Pair creation of bosons on a graph of six sites and seven bonds

The a are boson annihilation operators. Enclose the lowest eigenvalue E₀ of
  (a) H = 12a₁†a₁ + 8a₂†a₂ + 12a₃†a₃ + 12a₄†a₄ + 12a₅†a₅ + 8a₆†a₆ − (2a₁a₂ + 2a₂a₃ − 2a₂a₄ − 2a₂a₅ − a₂a₆ − a₄a₆ − a₅a₆ + h.c.)
  (b) H = 6a₁†a₁ + 10a₂†a₂ + 6a₃†a₃ + 7a₄†a₄ + 7a₅†a₅ + 10a₆†a₆ + (a₁a₂ + a₂a₃ + a₂a₄ + a₂a₅ + 2a₂a₆ + 2a₄a₆ + 2a₅a₆ + h.c.)

Bounds are rounded outwards (lower ones down, upper ones up). Percentages come from the rounded numbers as printed.

(a) Write |A|² for A†A, and share each pair term between the squares of its two sites:
  |11a₁ − a₂†|² = 1 + 121a₁†a₁ + a₂†a₂ − (11a₁a₂ + h.c.)
  |−2a₁† + 14a₂ − 2a₃† + 2a₄† + 2a₅† + a₆†|² = 17 + 4a₁†a₁ + 196a₂†a₂ + 4a₃†a₃ + 4a₄†a₄ + 4a₅†a₅ + a₆†a₆ − (28a₁a₂ − 4a₃†a₁ + 4a₄†a₁ + 4a₅†a₁ + 2a₆†a₁ + 28a₂a₃ − 28a₂a₄ − 28a₂a₅ − 14a₂a₆ + 4a₄†a₃ + 4a₅†a₃ + 2a₆†a₃ − 4a₅†a₄ − 2a₆†a₄ − 2a₆†a₅ + h.c.)
  |−a₂† + 11a₃|² = 1 + a₂†a₂ + 121a₃†a₃ − (11a₂a₃ + h.c.)
  |2a₂† + 22a₄ + a₆†|² = 5 + 4a₂†a₂ + 484a₄†a₄ + a₆†a₆ + (44a₂a₄ + 2a₆†a₂ + 22a₄a₆ + h.c.)
  |2a₂† + 22a₅ + a₆†|² = 5 + 4a₂†a₂ + 484a₅†a₅ + a₆†a₆ + (44a₂a₅ + 2a₆†a₂ + 22a₅a₆ + h.c.)
  |a₂† + a₄† + a₅† + 14a₆|² = 3 + a₂†a₂ + a₄†a₄ + a₅†a₅ + 196a₆†a₆ + (a₄†a₂ + a₅†a₂ + 14a₂a₆ + a₅†a₄ + 14a₄a₆ + 14a₅a₆ + h.c.)
Subtracting these from H with weights 1/11, 1/28, 1/11, 1/44, 1/44, 1/28 leaves R, where
  308R = −346 + 264a₁†a₁ + 185a₂†a₂ + 264a₃†a₃ + 253a₄†a₄ + 253a₅†a₅ + 283a₆†a₆ − (44a₃†a₁ − 44a₄†a₁ − 44a₅†a₁ − 22a₆†a₁ + 11a₄†a₂ + 11a₅†a₂ + 28a₆†a₂ − 44a₄†a₃ − 44a₅†a₃ − 22a₆†a₃ + 55a₅†a₄ + 22a₆†a₄ + 22a₆†a₅ + h.c.).
Its quadratic part is diagonally dominant, hence nonnegative, so E₀ ≥ −173/154 ≥ −1.1234.

For an upper bound, take (13 + a₁†a₂† + a₂†a₃† − a₂†a₄† − a₂†a₅† − a₂†a₆† − a₄†a₆† − a₅†a₆†)|0⟩. With amplitudes v₀ and vᵢⱼ, pair couplings g and frequencies ω, the energy is 2v₀Σ gᵢⱼvᵢⱼ + Σ (ωᵢ + ωⱼ)vᵢⱼ² over the squared norm. So ⟨H⟩ = [26·(−11) + 20 + 20 + 20 + 20 + 16 + 20 + 20]/176 = −75/88 ≤ −0.8522.

Hence −1.1234 ≤ E₀ ≤ −0.8522, a gap of 32% of the trial energy's depth below the vacuum (at 0). Numerically (uncertified) E₀ ≈ −1.0103, so the upper bound has 58% of the slack.

(b) Take
  |10a₁ + a₂†|² = 1 + 100a₁†a₁ + a₂†a₂ + (10a₁a₂ + h.c.)
  |a₁† + 18a₂ + a₃† + a₄† + a₅† + 2a₆†|² = 8 + a₁†a₁ + 324a₂†a₂ + a₃†a₃ + a₄†a₄ + a₅†a₅ + 4a₆†a₆ + (18a₁a₂ + a₃†a₁ + a₄†a₁ + a₅†a₁ + 2a₆†a₁ + 18a₂a₃ + 18a₂a₄ + 18a₂a₅ + 36a₂a₆ + a₄†a₃ + a₅†a₃ + 2a₆†a₃ + a₅†a₄ + 2a₆†a₄ + 2a₆†a₅ + h.c.)
  |a₂† + 10a₃|² = 1 + a₂†a₂ + 100a₃†a₃ + (10a₂a₃ + h.c.)
  |a₂† + 12a₄ + 2a₆†|² = 5 + a₂†a₂ + 144a₄†a₄ + 4a₆†a₆ + (12a₂a₄ + 2a₆†a₂ + 24a₄a₆ + h.c.)
  |a₂† + 12a₅ + 2a₆†|² = 5 + a₂†a₂ + 144a₅†a₅ + 4a₆†a₆ + (12a₂a₅ + 2a₆†a₂ + 24a₅a₆ + h.c.)
  |a₂† + a₄† + a₅† + 9a₆|² = 3 + a₂†a₂ + a₄†a₄ + a₅†a₅ + 81a₆†a₆ + (a₄†a₂ + a₅†a₂ + 9a₂a₆ + a₅†a₄ + 9a₄a₆ + 9a₅a₆ + h.c.)
Subtracting these from H with weights 1/20, 1/36, 1/20, 1/24, 1/24, 1/9 leaves R, where
  180R = −193 + 175a₁†a₁ + 127a₂†a₂ + 175a₃†a₃ + 155a₄†a₄ + 155a₅†a₅ + 100a₆†a₆ − (5a₃†a₁ + 5a₄†a₁ + 5a₅†a₁ + 10a₆†a₁ + 20a₄†a₂ + 20a₅†a₂ + 30a₆†a₂ + 5a₄†a₃ + 5a₅†a₃ + 10a₆†a₃ + 25a₅†a₄ + 10a₆†a₄ + 10a₆†a₅ + h.c.).
Its quadratic part is diagonally dominant, hence nonnegative, so E₀ ≥ −193/180 ≥ −1.0723.

For an upper bound, take (16 − a₁†a₂† − a₂†a₃† − a₂†a₄† − a₂†a₅† − 2a₂†a₆† − 2a₄†a₆† − 2a₅†a₆†)|0⟩. So ⟨H⟩ = [32·(−16) + 16 + 16 + 17 + 17 + 20·4 + 17·4 + 17·4]/272 = −115/136 ≤ −0.8455.

Hence −1.0723 ≤ E₀ ≤ −0.8455, a gap of 27% of the trial energy's depth below the vacuum (at 0). Numerically E₀ ≈ −0.9590, so the upper bound has 50% of the slack.